Sharing out the kinetic energy in Li₂HeH₂⁹⁺ as a piece of the face-centred cubic lattice

Nuclei 1–5, of charges 1, 3, 2, 3, 1, are fixed at (0,0,0), (0,1,1), (1,1,0), (2,1,1) and (3,2,1), in units of 0.5/√2. An electron in ℝ³, at distances r₁, …, r₅ from them, has H = −½Δ − 1/r₁ − 3/r₂ − 2/r₃ − 3/r₄ − 1/r₅ in atomic units. How well do fragments of fewer than 5 nuclei bound its ground energy E from below?

Bounds are rounded outwards (lower ones down, upper ones up). Gaps, and the percentages of them closed, come from the printed bounds.

The point group is C₁, and no two sites are equivalent. The distances are
site | to 1 | to 2 | to 3 | to 4 | to 5
1 | 0 | 0.5 | 0.5 | 0.866 | 1.32
2 | 0.5 | 0 | 0.5 | 0.707 | 1.12
3 | 0.5 | 0.5 | 0 | 0.5 | 0.866
4 | 0.866 | 0.707 | 0.5 | 0 | 0.5
5 | 1.32 | 1.12 | 0.866 | 0.5 | 0

If H is an average of Hamiltonians with charges on fewer sites, E is at least the average of their ground energies, since H's ground state is a trial state for each of these fragments. Single atoms do best with charge 10 each and the weights 1/10, 3/10, 1/5, 3/10 and 1/10, which gives E ≥ −50. For more sites, a search with linear programs picks weights, and charges in steps of 0.5. Beyond pairs it skips some sets of sites, favouring the most spread out. Pairs are certified in spheroidal coordinates, larger fragments by Birman–Schwinger.

With nearest-neighbour pairs:
−½Δ − 4/r₁ − 6/r₂ (sites 0.5 apart) ≥ −26.61, weight 1/4
−½Δ − 6/r₂ − 4/r₃ (sites 0.5 apart) ≥ −26.61, weight 1/4
−½Δ − 4/r₃ − 6/r₄ (sites 0.5 apart) ≥ −26.61, weight 1/4
−½Δ − 6/r₄ − 4/r₅ (sites 0.5 apart) ≥ −26.61, weight 1/4
The charges add up: (1/4)(4) = 1 on {1}; (1/4)(6) + (1/4)(6) = 3 on {2}; (1/4)(4) + (1/4)(4) = 2 on {3}; (1/4)(6) + (1/4)(6) = 3 on {4}; (1/4)(4) = 1 on {5}. So E ≥ −(1/4)(26.61) − (1/4)(26.61) − (1/4)(26.61) − (1/4)(26.61) ≥ −26.61.

With all pairs:
−½Δ − 5.5/r₁ − 5.5/r₄ (sites 0.866 apart) ≥ −22.35, weight 2/11
−½Δ − 4.5/r₂ − 4.5/r₃ (sites 0.5 apart) ≥ −21.15, weight 2/9
−½Δ − 5/r₂ − 5/r₄ (sites 0.707 apart) ≥ −21.07, weight 2/5
−½Δ − 5/r₃ − 5/r₅ (sites 0.866 apart) ≥ −19.22, weight 7/45
−½Δ − 5.5/r₃ − 5.5/r₅ ≥ −22.35, weight 4/99
The charges add up: (2/11)(5.5) = 1 on {1}; (2/9)(4.5) + (2/5)(5) = 3 on {2}; (2/9)(4.5) + (7/45)(5) + (4/99)(5.5) = 2 on {3}; (2/11)(5.5) + (2/5)(5) = 3 on {4}; (7/45)(5) + (4/99)(5.5) = 1 on {5}. So E ≥ −(2/11)(22.35) − (2/9)(21.15) − (2/5)(21.07) − (7/45)(19.22) − (4/99)(22.35) ≥ −21.09.

With triples:
−½Δ − 1.5/r₁ − 4/r₂ − 4.5/r₄ (sites 0.5, 0.866, 0.707 apart) ≥ −18.93, weight 51/103
−½Δ − 1/r₁ − 4/r₃ − 3.5/r₄ (sites 0.5, 0.866, 0.5 apart) ≥ −17.71, weight 13/103
−½Δ − 1.5/r₁ − 3.5/r₃ − 3.5/r₄ ≥ −16.76, weight 4/103
−½Δ − 1.5/r₁ − 4/r₃ − 4/r₄ ≥ −20.06, weight 5/103
−½Δ − 3.5/r₂ − 4/r₃ − 3/r₅ (sites 0.5, 1.12, 0.866 apart) ≥ −19.31, weight 4/103
−½Δ − 3.5/r₂ − 4/r₃ − 3.5/r₅ ≥ −19.88, weight 26/103
The charges add up: (51/103)(1.5) + (13/103)(1) + (4/103)(1.5) + (5/103)(1.5) = 1 on {1}; (51/103)(4) + (4/103)(3.5) + (26/103)(3.5) = 3 on {2}; (13/103)(4) + (4/103)(3.5) + (5/103)(4) + (4/103)(4) + (26/103)(4) = 2 on {3}; (51/103)(4.5) + (13/103)(3.5) + (4/103)(3.5) + (5/103)(4) = 3 on {4}; (4/103)(3) + (26/103)(3.5) = 1 on {5}. So E ≥ −(51/103)(18.93) − (13/103)(17.71) − (4/103)(16.76) − (5/103)(20.06) − (4/103)(19.31) − (26/103)(19.88) ≥ −19.01.

With quadruples:
−½Δ − 3.5/r₁ − 3/r₂ − 3.5/r₄ − 2/r₅ (sites 0.5, 0.866, 1.32, 0.707, 1.12, 0.5 apart) ≥ −19.94, weight 2/7
−½Δ − 3/r₂ − 2.5/r₃ − 2.5/r₄ − 0.5/r₅ (sites 0.5, 0.707, 1.12, 0.5, 0.866, 0.5 apart) ≥ −15.13, weight 1/7
−½Δ − 3/r₂ − 2.5/r₃ − 2.5/r₄ − 1/r₅ ≥ −15.77, weight 1/7
−½Δ − 3/r₂ − 3/r₃ − 3/r₄ − 0.5/r₅ ≥ −17.87, weight 3/7
The charges add up: (2/7)(3.5) = 1 on {1}; (2/7)(3) + (1/7)(3) + (1/7)(3) + (3/7)(3) = 3 on {2}; (1/7)(2.5) + (1/7)(2.5) + (3/7)(3) = 2 on {3}; (2/7)(3.5) + (1/7)(2.5) + (1/7)(2.5) + (3/7)(3) = 3 on {4}; (2/7)(2) + (1/7)(0.5) + (1/7)(1) + (3/7)(0.5) = 1 on {5}. So E ≥ −(2/7)(19.94) − (1/7)(15.13) − (1/7)(15.77) − (3/7)(17.87) ≥ −17.77.

All 5 nuclei together, with 8 Sturmian shells each, give −17.367 ≤ E ≤ −17.308 in 2.0 s. Gaps are measured from −17.308.
fragments | site sets tried | lower | gap/(−E) | previous gap closed | added time
atoms | 5 | −50 | 189% | – | –
nearest-neighbour pairs | 5 | −26.61 | 54% | 72% | 0.7 s
all pairs | 10 | −21.09 | 22% | 59% | 0.5 s
triples | 7 | −19.01 | 9.8% | 55% | 27 s
quadruples | 4 | −17.77 | 2.7% | 73% | 56 s

By weight, the chosen pairs are 0.721 apart, against 0.738 over all 10 pairs. Searching again without one pair takes −21.09 to −24.30 for {2,4}, −21.45 for {1,4}, −21.44 for {2,3} and −21.44 for {3,5}. The pair bound lets each fragment choose its own state, with these uncertified moments:
state | ⟨−½Δ⟩ | ⟨1/r⟩ at 1 | ⟨1/r⟩ at 2 | ⟨1/r⟩ at 3 | ⟨1/r⟩ at 4 | ⟨1/r⟩ at 5
{1,4}, charges 5.5, 5.5 | 13.3 | 3.24 | – | – | 3.24 | –
{2,3}, charges 4.5, 4.5 | 11.3 | – | 3.60 | 3.60 | – | –
{2,4}, charges 5, 5 | 11.2 | – | 3.23 | – | 3.23 | –
{3,5}, charges 5, 5 | 10.9 | – | – | 3.01 | – | 3.01
{3,5}, charges 5.5, 5.5 | 13.3 | – | – | 3.24 | – | 3.24
all 5 | 6.3 | 1.78 | 2.53 | 2.71 | 2.53 | 1.31
On average they pay 11.6 of kinetic energy for 32.7 of attraction, where the real state pays 6.3 for 23.6.